Two protons and three neutrons in the 0f7/2 shell with a schematic force: bounds on the lowest I = 5/2, T = 1/2 level

Two protons and three neutrons occupy one j = 7/2 orbit, a finite basis of 16 states. In MeV,
H = −3 n₀ + n₁ − 2 n₂ + 3 n₃ − 3 n₄ + 3 n₅ − 2 n₆ − 3 n₇,
where n_J counts the pairs of angular momentum J = 0, …, 7 (isospin 1 for even J, 0 for odd). Bound E, the lowest of the eight levels with total spin I = 5/2 and isospin T = 1/2.

Bounds are rounded outwards (lower ones down, upper ones up), and the certificate's collected terms down. Gaps and percentages come from the printed numbers.

⟨H⟩ depends only on the mean n_J ≥ 0, so minimizing it under any conditions that every state obeys bounds E from below. There are 5·4/2 = 10 pairs, so E ≥ 10·(−3) = −30. Written as a sum over pairs, T² fixes Y = n₀ + n₂ + n₄ + n₆ at T(T + 1)/2 + 3·5·3/8 = 6. Likewise I² fixes X = 2 n₁ + 6 n₂ + 12 n₃ + 20 n₄ + 30 n₅ + 42 n₆ + 56 n₇ at I(I + 1) + 5·3·j(j + 1) = 35/4 + 945/4 = 245. These sum rules still give −30.00, at n₀ = 99/20, n₄ = 21/20 and n₇ = 4.

The square of the rank-k multipole operator (k = 2, …, 7) can't be negative. Recoupled into pairs, it is G_k = 5 + 2 Σ R_k(J) n_J ≥ 0, with R_k(J) = −8(−1)^J{7/2 7/2 J; 7/2 7/2 k} (a 6j symbol). The isovector one (k ≥ 1) is G′_k = 15 + 2 (Σ_(J even) − 3 Σ_(J odd)) R_k(J) n_J ≥ 0. The SO(5) quasi-spin Casimir gives n₀ = [(5 − v)(17 − v)/4 + t(t + 1) − 3/4]/8 at seniority v and reduced isospin t. State counting allows (v, t) = (3, 3/2), (3, 1/2) and (5, 1/2), with n₀ = 5/4, 7/8 and 0, so n₀ ≤ 5/4.

Of these 14 inequalities the minimum violates five. Each step imposes the violated one that raises the bound most. Only the closest runners-up are named, and bounds come from the unrounded minima.
1. Imposing n₀ ≤ 5/4 gives E ≥ −24.70, at n₀ = 5/4, n₁ = 5/36, n₂ = 19/4 and n₇ = 139/36. In its place, G′₁ (which was −14) would give −25.82, G₇ (which was −5.0) would give −26.93 and G₅ (which was −5.7) would give −27.90.
2. G′₁ = 15 − (126 n₀ − 354 n₁ + 102 n₂ − 234 n₃ + 46 n₄ − 18 n₅ − 42 n₆ + 294 n₇)/63 is −87/7 there. Imposing G′₁ ≥ 0 gives E ≥ −24.57, at n₀ = 5/4, n₁ ≈ 1.05, n₂ ≈ 1.25, n₄ ≈ 3.50 and n₇ ≈ 2.95. In its place, G₇ (which was −1.7) would give −24.65.
Now all 14 hold. For a certificate, subtract the conditions with rounded multipliers, collect terms, and give all 10 pairs the lowest coefficient:
H ≥ H − 1.429 (5/4 − n₀) − 0.01042 G′₁ + 2.636 (Y − 6) + 0.07209 (X − 245)
≥ −35.4206 + 1.0858 n₀ + 1.0856 n₁ + 1.0854 n₂ + 3.8263 n₃ + 1.0854 n₄ + 5.1597 n₅ + 3.6568 n₆ + 1.0856 n₇
≥ −35.4206 + 10·1.0854 ≥ −24.57.
Leaving out one group at a time, the linear program falls to −24.83 without seniority and to −24.65 without the G′_k, and can spare the even-rank G_k or the odd-rank G_k.

Trial states in this sector bound E from above. One of greatest G₂, with n_J ≈ 0.93, 0.86, 2.86, 0.58, 0.69, 0.06, 1.52, 2.49, gives E ≤ −18.28. The best I = 5/2, T = 1/2 vector in 117 determinants (60 ms), with n_J ≈ 0.92, 0.99, 2.71, 0.48, 0.83, 0.07, 1.54, 2.45, gives E ≤ −18.44. The best vector's excess of 6.13 MeV over −24.57 comes from the certificate's terms (multiplier times value in the unrounded state), led by 2.5714·1.54 for n₆ (65%), 2.7409·0.482 for n₃ (22%), 1.429·0.334 for (5/4 − n₀) (8%) and 4.0743·0.0737 for n₅ (5%).

For O of the form a†a†a† (T1) or a†a†a (T2), the three-body terms of O†O + OO† ≥ 0 cancel, which leaves 37 matrix conditions on the n_J, of size ≤ 8. Step 2 violates nine, above all T2 at rank 5/2 and isospin 3/2. That one implies 37 n₀ + 29 n₁ + 26 n₂ + 76 n₃ + 15 n₄ + 77 n₅ + 45 n₆ − 89 n₇ ≥ 0, where step 2 has −101, and this cut alone gives −21.59. With all 37, a minimum (uncertified) has n_J ≈ 1.25, 1.13, 1.37, 0.00, 2.59, 0.42, 0.78, 2.45.
conditions | E ≥ | gap | time
sum rules | −30.00 | 205% | <1 ms
linear program | −24.57 | 109% | 1 ms
+ T1 | −24.57 | 109% | 20 ms
+ T2 | −20.79 | 42% | 40 ms
Gaps to the upper bound are shares of the 5.63 MeV of binding below −12.81, the mean energy of all T = 1/2 states. So −20.79 ≤ E ≤ −18.44 MeV, with the lower bound from the T2 row, whose own certificate isn't printed.

Nearby spins have these numbers of levels, two lower bounds and upper bound.
I | levels | linear program | + T1, T2 | E ≤
1/2 | 3 | −23.46 | −20.23 | −16.50
3/2 | 6 | −24.21 | −20.67 | −17.94
5/2 | 8 | −24.57 | −20.79 | −18.44
7/2 | 10 | −25.06 | −20.98 | −18.78
9/2 | 10 | −25.37 | −20.94 | −18.40
11/2 | 10 | −25.74 | −20.96 | −18.82
13/2 | 9 | −26.02 | −20.84 | −18.19
15/2 | 8 | −25.99 | −20.93 | −18.91
A further trial vector, of unrestricted spin, puts the lowest T = 1/2 level at or below −20.06. Run on all 14 possible spins, listed or not, the linear program excludes none. Adding T1 and T2 excludes no more.